Ground-state phase diagram of the Ising model on the double hcp lattice

The infinite double hcp lattice has sites (0,0,0), (0,0,2) of type A and (0,1,−1), (1,0,1) of type B, repeated with periods (1,1,0), (−1,2,0) and (0,0,4), with metric R² = x² + xy + y² + 2z². Each site has a spin σ = ±1, and H = Σ J σᵢσⱼ + Σ Y σᵢσⱼσₖσₗ, counting each pair once, with couplings labelled by symmetry class. Y acts on every image of the regular tetrahedron (2,−1,0), (0,0,0), (1,1,0), (1,0,1) (1 per site).

class | R² | example | pairs per site
1 | 3 | (0,0,0) to (1,0,1), A–B | 3
1′ | 3 | (0,0,0) to (1,1,0), A–A | 3/2
1″ | 3 | (1,0,1) to (0,2,1), B–B | 3/2

Bound the ground-state energy per site, E₀, for all real J₁, J₁′, J₁″ and Y.

With spatial averages C = ⟨σᵢσⱼ⟩ and U = ⟨σᵢσⱼσₖσₗ⟩, the energy per site is E = 3J₁C₁ + (3/2)J₁′C₁′ + (3/2)J₁″C₁″ + YU. An inequality that holds in every state of a small cluster can be averaged over all the cluster's symmetry images. That makes it a linear constraint on these moments in any configuration, periodic or not. Below, a, b, c, … are the values on a cluster's sites, in order, and brackets give the classes of their pairs.

On the equilateral triangle a (0,0,0), b (0,−1,1), c (1,0,1) [ab, ac in class 1; bc in 1″], ⟨(b+c−a)²⟩ = 3 − 4C₁ + 2C₁″ ≥ 1, as the sum is odd, so L₁ = 1 − 2C₁ + C₁″ ≥ 0.
On the equilateral triangle a (1,0,1), b (2,1,1), c (0,2,1) [all pairs in class 1″], (a+b+c)² ≥ 1 gives L₂ = 1 + 3C₁″ ≥ 0.
On the sites of L₁, (a+b+c)² ≥ 1 gives L₃ = 1 + 2C₁ + C₁″ ≥ 0.
On the regular tetrahedron a (2,−1,0), b (0,0,0), c (1,1,0), d (1,0,1), add these lines, whose means follow the arrows:
  −(ad + bd + cd) → −3C₁
  −(ab + ac + bc) → −3C₁′
  3abcd → 3U
Over 2⁴ states the least sum is −3, so L₄ = 1 − C₁ − C₁′ + U ≥ 0.
On the sites of L₄, add:
  ad + bd + cd → 3C₁
  −(ab + ac + bc) → −3C₁′
  −3abcd → −3U
Over 2⁴ states the least sum is −3, so L₅ = 1 + C₁ − C₁′ − U ≥ 0.
On the regular tetrahedron a (2,−1,0), b (0,0,0), c (1,1,0), d (1,0,1) [ad, bd, cd in 1; ab, ac, bc in 1′; abcd in U], ⟨(1−a)(1−b)(1−c)(1+d) + (1+a)(1+b)(1+c)(1−d)⟩ = 2 − 6C₁ + 6C₁′ − 2U, so L₆ = 1 − 3C₁ + 3C₁′ − U ≥ 0.
On the sites of L₆, ⟨(1−a)(1−b)(1−c)(1−d) + (1+a)(1+b)(1+c)(1+d)⟩ = 2 + 6C₁ + 6C₁′ + 2U, so L₇ = 1 + 3C₁ + 3C₁′ + U ≥ 0.

These, with the obvious 1 − C₁″ ≥ 0, enclose a polytope with 10 vertices. As E is linear, its least value at a vertex bounds E₀ from below.

vertex | k with Lₖ = 0 | C₁ | C₁′ | C₁″ | U | E
I | 1, 4, 5, 6 | 1 | 1 | 1 | 1 | (6J₁ + 3J₁′ + 3J₁″ + 2Y)/2
II | 3, 4, 5, 7 | −1 | 1 | 1 | −1 | (3J₁′ + 3J₁″ − 6J₁ − 2Y)/2
III | 1, 2, 4, 6, 7 | 1/3 | −1/3 | −1/3 | −1 | (2J₁ − J₁′ − J₁″ − 2Y)/2
IV | 2, 3, 5, 6, 7 | −1/3 | −1/3 | −1/3 | 1 | (2Y − 2J₁ − J₁′ − J₁″)/2
V | 1, 2, 4, 5 | 1/3 | 1 | −1/3 | 1/3 | (6J₁ + 9J₁′ − 3J₁″ + 2Y)/6
VI | 4, 6, 7 | 1/3 | −1/3 | 1 | −1 | (2J₁ − J₁′ + 3J₁″ − 2Y)/2
VII | 2, 3, 4, 5 | −1/3 | 1 | −1/3 | −1/3 | (9J₁′ − 6J₁ − 3J₁″ − 2Y)/6
VIII | 5, 6, 7 | −1/3 | −1/3 | 1 | 1 | (3J₁″ + 2Y − 2J₁ − J₁′)/2
IX | 1, 2, 5, 6 | 1/3 | 1/3 | −1/3 | 1 | (2J₁ + J₁′ − J₁″ + 2Y)/2
X | 2, 3, 4, 7 | −1/3 | 1/3 | −1/3 | −1 | (J₁′ − 2J₁ − J₁″ − 2Y)/2

Periodic structures realize these:
I: σ = +1 everywhere.
II: σ = +1 on type A and σ = −1 on type B.
III: σ = −1 only where x + y + z ≡ 0 mod 2 (8-site cell).
IV: σ = −1 only where x + y ≡ 0 mod 2 (8-site cell).
V: σ = +1 only where 2x + 3z ≡ 1 mod 6 (12-site cell).
VI: σ = −1 only where 4x + 3z ≡ 0, 10 mod 12 (12-site cell).
VII: σ = +1 only where 2y + 3z ≡ 1, 3 mod 6 (12-site cell).
VIII: σ = +1 only where 2x + 3z ≡ 0, 2 mod 6 (12-site cell).
IX: σ = −1 only where 7x − y ≡ 0, 1, 2, 3, 4, 7, 9, 10, 17, 18, 20, 23 mod 24 (32-site cell).
X: σ = −1 only where 7x − y ≡ 0, 1, 4, 6, 9, 11, 14, 15, 17, 19, 20, 22 mod 24 (32-site cell).

As all 10 are realized, the bound is always exact. A realized vertex is a ground state wherever no adjacent vertex (in brackets) is lower, for example:
VIII: 2J₁ + J₁′ ≥ 0 (I), J₁′ ≥ J₁ + Y (II), J₁″ ≤ 0 (IV), J₁ ≥ Y (VI).
IX: 2J₁ + J₁′ + 2J₁″ ≥ 0 (I), J₁′ + 2Y ≤ 0 (III), 2J₁ + J₁′ ≤ 0 (IV), 3J₁′ ≥ 2Y (V).
X: J₁′ + 2J₁″ ≥ 2J₁ (II), 2J₁ ≥ J₁′ (III), 2Y ≥ J₁′ (IV), 3J₁′ + 2Y ≥ 0 (VII).

The last table starts from the box in which each moment has its own range, and admits the Lₖ by cluster size. It counts the region's vertices and those that a structure realizes. The searches whose results were kept took 1 s.

inequalities | vertices | realized | relative volume
none | 16 | 2 | 11.0
up to 3 sites | 16 | 2 | 4.91
up to 4 sites | 10 | 10 | 1.00